Is there a gap in a qutrit chain with the moves 02 ↔ 20, 10 ↔ 12 and 21 ↔ 22?

Each site of an infinite chain has the states |0⟩, |1⟩, |2⟩, and H = Σhᵢ, where hᵢ acts on 2 consecutive sites as 3P₁ + 2P₂ + P₃ + 2P₄, with orthogonal projectors on
P₁: 3|02⟩ − |20⟩
P₂: |10⟩ − 3|12⟩
P₃: 3|21⟩ + |22⟩
P₄: the span of |01⟩, |11⟩
Bound Δ, the infimum of the positive spectrum over all finite defects and domain walls between zero-energy states.

All bounds are rounded outwards (lower ones down, upper ones up). The percentage width comes from the printed bounds, as does the percentage after “at least”, which is rounded down.

Up to period 3, the repeating pattern on which no term acts is 0.

Upper bounds. H maps a finite defect in such patterns only to other shapes and positions of it, and any positive level among these is at least Δ (z is the Bloch phase per step, tried at ±1). A search of hundreds of defects for low levels gave this example:
- …000 2 000… only hops, in steps of 1. On it 10H = 30 − 9z − 9z⁻¹. At z = 1 this is 6/5.

On 3 sites, h₁+h₂ splits the strings on which it acts into connected classes:
001: 2
002 020 200: [[27,−9,0], [−9,30,−9], [0,−9,3]]/10, eigenvalues 0, 21/10, 39/10
010 012 (and 1 more with this spectrum): [[11,−3], [−3,19]]/5, eigenvalues 2, 4
011 (and 1 more with this spectrum): 4
the 10 strings connected to 021: eigenvalues 0.00117, 0.0676, 0.972, 1.06, …
100 101 102 120 121 122: [[2,0,0,−6,0,0], [0,22,0,0,−6,0], [0,0,29,−9,0,−6], [−6,0,−9,21,0,0], [0,−6,0,0,27,3], [0,0,−6,0,3,19]]/10, eigenvalues 0.0000757, 1.35, 1.78, 2.07, …

A short certificate, checked exactly, is M = 0.07{h₁,h₂} + 0.93{h₂,h₃} + {h₁,h₃} + ΣᵢΣ_P aᵢ(P) g(P) Pᵢ ≥ 0, where h = Σg(P) P:
projector | g | a₁, a₂, a₃ | g − Σa
P₁ | 3 | 0.5, 0.7, 1.63 | 0.17
P₂ | 2 | 0.05, 0.45, 1.33 | 0.17
P₃ | 1 | 0.18, 0.85, −0.2 | 0.17
P₄ | 2 | 0, 0.3, 1.53 | 0.17
The anticommutators have total weight 1 at each distance up to 2, as in H², and farther terms commute and have products ≥ 0. So the translates of M add up to at most H² − 0.17H, and Δ ≥ 0.17.

Lower bounds. Let εₘ be the least nonzero level of m consecutive terms with open ends. Terms more than 1 apart commute, so their products are ≥ 0, and ‖h‖ ≤ 3. Squaring the block and adding its translates, as Knabe did, then gives Δ ≥ (mεₘ − 3)/(m − 1), which no length below makes positive. More flexibly, a semidefinite program makes Σᵢⱼhᵢhⱼ/(m − |i − j|) − γΣhᵢ/m + Y⊗1 − 1⊗Y ≥ 0 on the block, where Y acts on the excited states of m − 1 terms, within each class of strings that they connect. Over all translates Y cancels and only distant products are missing, so H² ≥ γH and Δ ≥ γ.
m | largest matrix | εₘ ≥ | in the class of | unknowns in Y | γ | seconds
2 | 10 | 0.00007 | 100 | 5 | fails (≈ −1.3) | 0.02
3 | 36 | 0.00007 | 1000 | 88 | 0.291 | 0.2
4 | 116 | 0.00007 | 10000 | 898 | 0.422 | 1
5 | 358 | 0.00007 | 100000 | – | – | 0.07

What mattered at m = 4. Each version of that inequality is limited by a worst block state (uncertified), whose products at distance 0, 1, … add up to about the best γ, in units of its energy. With Y = 0 it has 39, 54, 7, <1% of its energy on successive terms, whereas Y forces equal shares.
version | % of its energy in the leading parts of h | products by distance | γ
Y = 0 | P₃: 65, P₁: 16, P₄: 14, P₂: 5 | 1.504, −2.010, 0.032, 0.001 | none
no products beyond distance 1 | P₃: 59, P₂: 37, P₁: 4, the rest: <1 | 1.460, −1.346 | 0.113
full | P₃: 62, P₂: 36, P₁: 2, the rest: <1 | 1.399, −1.245, 0.181, 0.087 | 0.422

So 0.422 ≤ Δ ≤ 6/5, a width of 65% of the upper bound. The level ε₅ ≤ 0.00008, with 32, 66, 2, <1, ≈0% of its energy on successive terms, lies at least 99% below Δ: the ends put it inside the bulk gap.